Moment hierarchy for the spin-1/2 XY model in a field on the pendant-spin Union Jack lattice, J = (1, 1, 1, 1), h = 0.8

Spins 1/2 with Pauli matrices X, Y, Z sit on the infinite Union Jack lattice with one extra site hanging from every site. Its 2D cell has four sites (A, B, C, D), and A(1,0) is A shifted by (1,0) cells. Each cell's eight bonds form four symmetry classes:
class 1, J₁ = 1: A–A(1,0), A–A(0,1) (making a connected net)
class 2, J₂ = 1: A–B, A–B(1,0), A–B(0,−1), A–B(1,−1) (making a connected net)
class 3, J₃ = 1: A–C (to the pendant sites, making dimers)
class 4, J₄ = 1: B–D (to the pendant sites, making dimers)
H = Σ J (XᵢXⱼ + YᵢYⱼ) − h Σ Zᵢ counts each bond once, with h = 0.8. Bound the ground-state energy per site, e.

Bounds and proved ranges are rounded outwards (lower ends down, upper ends up). Gaps and percentages come from the printed numbers.

Let t₁, t₂, t₃, t₄ be the means of ⟨XX + YY⟩ over each class and m(A), m(B), m(C), m(D) those of ⟨Z⟩ over each letter's sites. Then e = 0.5 t₁ + t₂ + 0.25 t₃ + 0.25 t₄ − 0.2 m(A) − 0.2 m(B) − 0.2 m(C) − 0.2 m(D). Averaged over spin rotations about z, a bond has ⟨XX⟩ = ⟨YY⟩ = t/2. Squares give a first bound. Products are symmetrized, so that anticommuting strings cancel, and a string outside H is bounded by ±1.
Call A site 0 and A(1,0), A(−1,0), A(0,1), A(0,−1), B, B(1,0), B(0,−1), B(1,−1), C sites 1 to 9, with T₁ = X₀X₁+X₀X₂+X₀X₃+X₀X₄+Y₀Y₁+Y₀Y₂+Y₀Y₃+Y₀Y₄, T₂ = X₀X₅+X₀X₆+X₀X₇+X₀X₈+Y₀Y₅+Y₀Y₆+Y₀Y₇+Y₀Y₈, T₃ = X₀X₉+Y₀Y₉ and T₄ = Z₀. For V = −3.34 − 0.33 T₁ − 0.12 T₂ − 0.49 T₃ + T₄,
  0 ≤ V² = 11.1556 + 2.2044 T₁ + 0.8016 T₂ + 3.2732 T₃ − 6.68 T₄ + 0.1089 T₁² + 0.0792 T₁T₂ + 0.3234 T₁T₃ − 0.66 T₁T₄ + 0.0144 T₂² + 0.1176 T₂T₃ − 0.24 T₂T₄ + 0.2401 T₃² − 0.98 T₃T₄ + T₄².
On average T₁ = 4t₁, T₂ = 4t₂, T₃ = t₃, T₄ = m(A), T₁² ≤ 40, T₁T₂ ≤ 16 + 8t₂, T₁T₃ ≤ 8, T₁T₄ = 0, T₂² ≤ 40, T₂T₃ ≤ 8, T₂T₄ = 0, T₃² ≤ 4, T₃T₄ = 0 and T₄² = 1, so 8.8176 t₁ + 3.84 t₂ + 3.2732 t₃ − 6.68 m(A) ≥ −22.8432.
Call B site 0 and A, A(−1,0), A(0,1), A(−1,1), D sites 1 to 5, with T₁ = X₀X₁+X₀X₂+X₀X₃+X₀X₄+Y₀Y₁+Y₀Y₂+Y₀Y₃+Y₀Y₄, T₂ = X₀X₅+Y₀Y₅ and T₃ = Z₀. For V = 3.73 + T₁ − 0.9 T₃,
  0 ≤ V² = 13.9129 + 7.46 T₁ − 6.714 T₃ + T₁² − 1.8 T₁T₃ + 0.81 T₃².
On average T₁ = 4t₂, T₃ = m(B), T₁² ≤ 24 + 8t₁, T₁T₃ = 0 and T₃² = 1, so 8t₁ + 29.84 t₂ − 6.714 m(B) ≥ −38.7229.
Call C site 0 and A site 1, with T₁ = X₀X₁+Y₀Y₁ and T₂ = Z₀. For V = −1.81 − 0.76 T₁ + T₂,
  0 ≤ V² = 3.2761 + 2.7512 T₁ − 3.62 T₂ + 0.5776 T₁² − 1.52 T₁T₂ + T₂².
On average T₁ = t₃, T₂ = m(C), T₁² ≤ 4, T₁T₂ = 0 and T₂² = 1, so 2.7512 t₃ − 3.62 m(C) ≥ −6.5865.
Call D site 0 and B site 1, with T₁ = X₀X₁+Y₀Y₁ and T₂ = Z₀. For V = 2.15 + T₁ − 0.8 T₂,
  0 ≤ V² = 4.6225 + 4.3 T₁ − 3.44 T₂ + T₁² − 1.6 T₁T₂ + 0.64 T₂².
On average T₁ = t₄, T₂ = m(D), T₁² ≤ 4, T₁T₂ = 0 and T₂² = 1, so 4.3 t₄ − 3.44 m(D) ≥ −9.2625.
Multiplying by 0.02978, 0.02968, 0.05525 and 5/86 and adding gives e ≥ −2.73199 + R, with the remainder R = −0.00003 t₁ − 0.000007 t₂ + 0.00053 t₃ − 0.00107 m(A) − 0.00073 m(B) + 0.000005 m(C) (rounded away from zero). Since t₁ ≤ 2, t₂ ≤ 2, t₃ ≥ −2, m(A) ≤ 1, m(B) ≤ 1 and m(C) ≥ −1, R ≥ −0.00294. So e ≥ −2.7350.

Any state bounds e from above. These repeat a unit along the given cell vectors, perhaps with commuting or disjoint gates on top, so that interval arithmetic can evaluate them on the infinite lattice.
optimized unit | repeated by | e ≤
eight unentangled spins | (1,1) (1,−1) | −1.4356
eight spins with 16 commuting gates exp(−iθSᶻSᶻ), one a bond, in local axes | (1,1) (1,−1) | −1.5194
one 16-site cluster | (2,−2) (1,1) | −1.5186
one 16-site cluster joined by two 4-site gates | (2,−2) (1,1) | −1.5342

The matrix ⟨P†Q⟩ over any list of operators is positive semidefinite in every state. A ground state averaged over symmetries keeps its energy, so entries can be equated under translations and 8 point operations, and many vanish or coincide by spin symmetries and time reversal. Optimizing over the remaining entries, or moments, is a semidefinite program, whose dual certificate is verified in interval arithmetic. Lists are centred on A, B, C and D, with 1 included, and reach is the sum of an operator's sites' distances from the centre, in bonds. For example, with A, A(1,0), B, C as sites 0 to 3, the matrix's real part includes
P \ Q | X₀ | X₁ | X₂ | iZ₀Y₂ | iZ₀Y₃
X₀ | 1 | (1/2)t₁ | (1/2)t₂ | (1/2)t₂ | (1/2)t₃
X₁ | (1/2)t₁ | 1 | ⟨X₁X₂⟩ | 0 | 0
X₂ | (1/2)t₂ | ⟨X₁X₂⟩ | 1 | −⟨Z₀Z₂⟩ | 0
iZ₀Y₂ | (1/2)t₂ | 0 | −⟨Z₀Z₂⟩ | 1 | ⟨Y₂Y₃⟩
iZ₀Y₃ | (1/2)t₃ | 0 | 0 | ⟨Y₂Y₃⟩ | 1

rung | operators added (how many at each centre) | moments | e ≥ | relative gap to −1.5342 | seconds
1 | X, Y, Z to reach 1 (30+18+6+6); H's own bond strings to reach 1 (18+10+2+2) | 43 | −1.9946 | 30% | <0.1
2 | X, Y, Z to reach 3 (222+198+102+78); H's own bond strings to reach 4 (130+106+34+18) | 627 | −1.9151 | 25% | 2
3 | other Pauli strings on bonds to reach 2 (119+63+7+7) | 1108 | −1.6845 | 9.8% | 4
4 | X, Y, Z to reach 4 (390+366+222+198); other Pauli strings on bonds to reach 4 (455+371+119+63) | 2605 | −1.6676 | 8.7% | 43

Starting from rung 3's −1.6845, each group of operators is either dropped or extended by one shell, and the extensions' gains were used to choose rung 4:
operators | e ≥ if dropped | next reach (how many) | moments | e ≥ if extended
X, Y, Z | −1.7759 | 4 (390+366+222+198) | 1562 | −1.6783
H's own bond strings | −1.7018 | 5 (242+210+98+66) | 1498 | −1.6840
other Pauli strings on bonds | −1.9151 | 3 (343+231+63+35) | 1801 | −1.6696
Dropping other Pauli strings on bonds costs most, 0.2306 or 153% of that rung's gap. Of the extensions that were run, that of other Pauli strings on bonds gains most, 0.0149 or 9.9% of that rung's gap.

Rung 4 raises the −2.7350 worked out above to −1.6676, with a separate certificate that isn't printed. So −1.6676 ≤ e ≤ −1.5342, which is 0.0986 to 0.2320 below the unentangled state's −1.4356. Minimizing and maximizing a mean under rung 3 and e ≤ −1.5342 bounds it too.
symmetry-averaged mean | rung 4, uncertified | best trial state | proved range
t₁ | −0.513 | −0.467 | −1.091 to 0.513
t₂ | −0.565 | −0.487 | −0.987 to −0.117
t₃ | −1.069 | −0.986 | not run
t₄ | −1.196 | −1.137 | not run
m(A) | 0.108 | 0.123 | not run
m(B) | 0.162 | 0.180 | not run
m(C) | 0.604 | 0.595 | not run
m(D) | 0.525 | 0.520 | ≥ −0.454
XX on A–D (2 steps) | 0.218 | not run | −0.078 to 0.462
XX on A–C(1,0) (2 steps) | 0.191 | not run | −0.469 to 0.675
XX on A–C(1,1) (3 steps) | −0.346 | not run | −0.694 to 0.235
XX on A–D(−1,0) (3 steps) | 0.163 | not run | not run
XX on A–D(−1,1) (4 steps) | 0.168 | not run | not run

At other values of h, rung 3 and a state with commuting gates, its repeating unit and angles chosen afresh for each row, give these bounds, beside some of the rung's uncertified means:
h | e ≥ | e ≤ | relative gap | m(A) | m(B) | m(C) | m(D) | XX on A–D
0.2 | −1.5407 | −1.3780 | 12% | 0.02 | 0.03 | 0.24 | 0.18 | 0.23
0.4 | −1.5737 | −1.4067 | 12% | 0.05 | 0.06 | 0.41 | 0.31 | 0.23
0.6 | −1.6225 | −1.4541 | 12% | 0.08 | 0.10 | 0.52 | 0.41 | 0.22
1 | −1.7590 | −1.6014 | 9.8% | 0.13 | 0.21 | 0.67 | 0.60 | 0.20
1.2 | −1.8454 | −1.6988 | 8.6% | 0.16 | 0.28 | 0.73 | 0.68 | 0.19
1.6 | −2.0531 | −1.9344 | 6.1% | 0.19 | 0.48 | 0.82 | 0.84 | 0.14